Two bosons and an impurity in a one-dimensional trap

Two identical bosons A of mass 4 and an atom B of mass 1 move on a continuous line, each in a harmonic trap with ħ = ω = 1. Pairs repel by gδ(x − x′), with g(AA) = 10 and g(AB) = 0.5. E is the second level of odd parity of the internal motion, without the centre of mass's ½.

Bounds are rounded outwards (lower ones down, upper ones up). Gaps come from the printed numbers.

In mass-scaled coordinates this is a plane oscillator, where a pair of reduced mass μ makes a δ line of strength γ = g√μ: 10√2 = 14.142 for AA and 0.5√(4/5) = 0.44721 for AB. Each ordering fills a wedge of angle φ, with cos²φ = 2 × (4/5)/4² = 1/10 (71.565°) for AAB and cos²φ = (4/5) × (4/5)/1² = 16/25 (36.870°) for ABA. Free levels are 2, 4, 4, 6, 6, 6, 8, 8, …, and hard cores on all three pairs give 3 + 180°/71.565° in AAB, so 4 ≤ E ≤ 5.516.

In the free states with (3, 0) and (1, 2) quanta along and across AA, √π V = 14.142 × [[1, 0], [0, 1/2]] + 2 × 0.44721 × [[49/400, −0.1169], [−0.1169, 31/80]] ≈ [[14.252, −0.105], [−0.105, 7.418]], with eigenvalues 7.416 and 14.254, so first order estimates 4 + 7.416/√π = 8.184, beyond even the hard-core value.

Weinstein weakens each line by letting it act on only n Hermite modes. With G their free resolvent, each negative eigenvalue of 1/γ + G(ε) is a level lifted above ε. Take ε = 4.05 and the mode x exp(−x²/2), which leaves 2.55 for the motion across. On one line G = Γ(−1.025)/2Γ(−0.525) = −5.5767. Between lines whose directions differ by θ, √π G = Σⱼ C(2j, j) 4⁻ʲ cos²ʲ⁻¹θ (cos²θ − 2j sin²θ)/(2j + 2 − ε):
AA and AB, θ = 71.565°: √(1/10) × [−1/2.05 + (17/20)/0.05 − (21/160)/1.95 − (53/3200)/3.95 − 0.00194/5.95 + …], so the whole series gives G = 2.9332
AB and the other AB, θ = 180° − 36.870°: −√(16/25) × [−1/2.05 + (1/25)/0.05 − (24/125)/1.95 − (608/3125)/3.95 − 0.161/5.95 + …], so G = −0.0450.
On AA and the normalized sum of the AB modes (whose coupling to AA gains √2), 1/γ + G = [[0.0707 − 5.5767, 4.1482], [4.1482, 2.2361 − 5.5767 − 0.0450]], with eigenvalues −8.73 and −0.164. Of three free levels under 4.05, one can stay, so E ≥ 4.05. At 4.1, [[−2.674, 2.006], [2.006, −0.377]] lifts one of three, too few.

Rayleigh–Ritz with polynomials in each wedge's polar coordinates gives upper bounds. Gaps are relative to the shift from 4, about 0.996.
n | trial functions | lower | upper | gap | time
1 | hard cores | 4.05 | 5.52 | 148% | 70 ms
2 | hard cores | 4.98 | 5.52 | 54% | 80 ms
4 | 40 | 4.99516 | 4.99577 | 0.061% | 0.10 s
8 | 84 | 4.995685 | 4.995753 | 0.0068% | 0.15 s
16 | 180 | 4.9957425 | 4.9957522 | 0.00097% | 0.30 s
32 | 288 | 4.9957505 | 4.9957522 | 0.00017% | 0.84 s
So 4.9957505 ≤ E ≤ 4.9957522. Eight modes give 4.033 without AA (whose trial ⟨V⟩ is 0.096) and 4.883 without AB (whose trial ⟨V⟩ is 0.073).

The same methods enclose the other low levels of this symmetry.
level | free | bounds (lower at n = 8) | all cores hard
lowest | 2 | [3.025406, 3.025425] | 1 + 180°/71.565° ≈ 3.515 in AAB
third | 4 | [5.120435, 5.120438] | 1 + 360°/71.565° ≈ 6.030 in AAB
fourth | 6 | [6.97174, 6.97192] | 5 + 180°/71.565° ≈ 7.515 in AAB
fifth | 6 | [7.074784, 7.074787] | 3 + 360°/71.565° ≈ 8.030 in AAB
sixth | 6 | [7.113724, 7.113733] | 1 + 540°/71.565° ≈ 8.546 in AAB

Scaling all couplings:
g(AA), g(AB) | lower at n = 16 | upper
1, 0.05 | 4.3583236 | 4.3583239
5, 0.25 | 4.8584331 | 4.8584375
20, 1 | 5.108227 | 5.108245
100, 5 | 5.351718 | 5.351767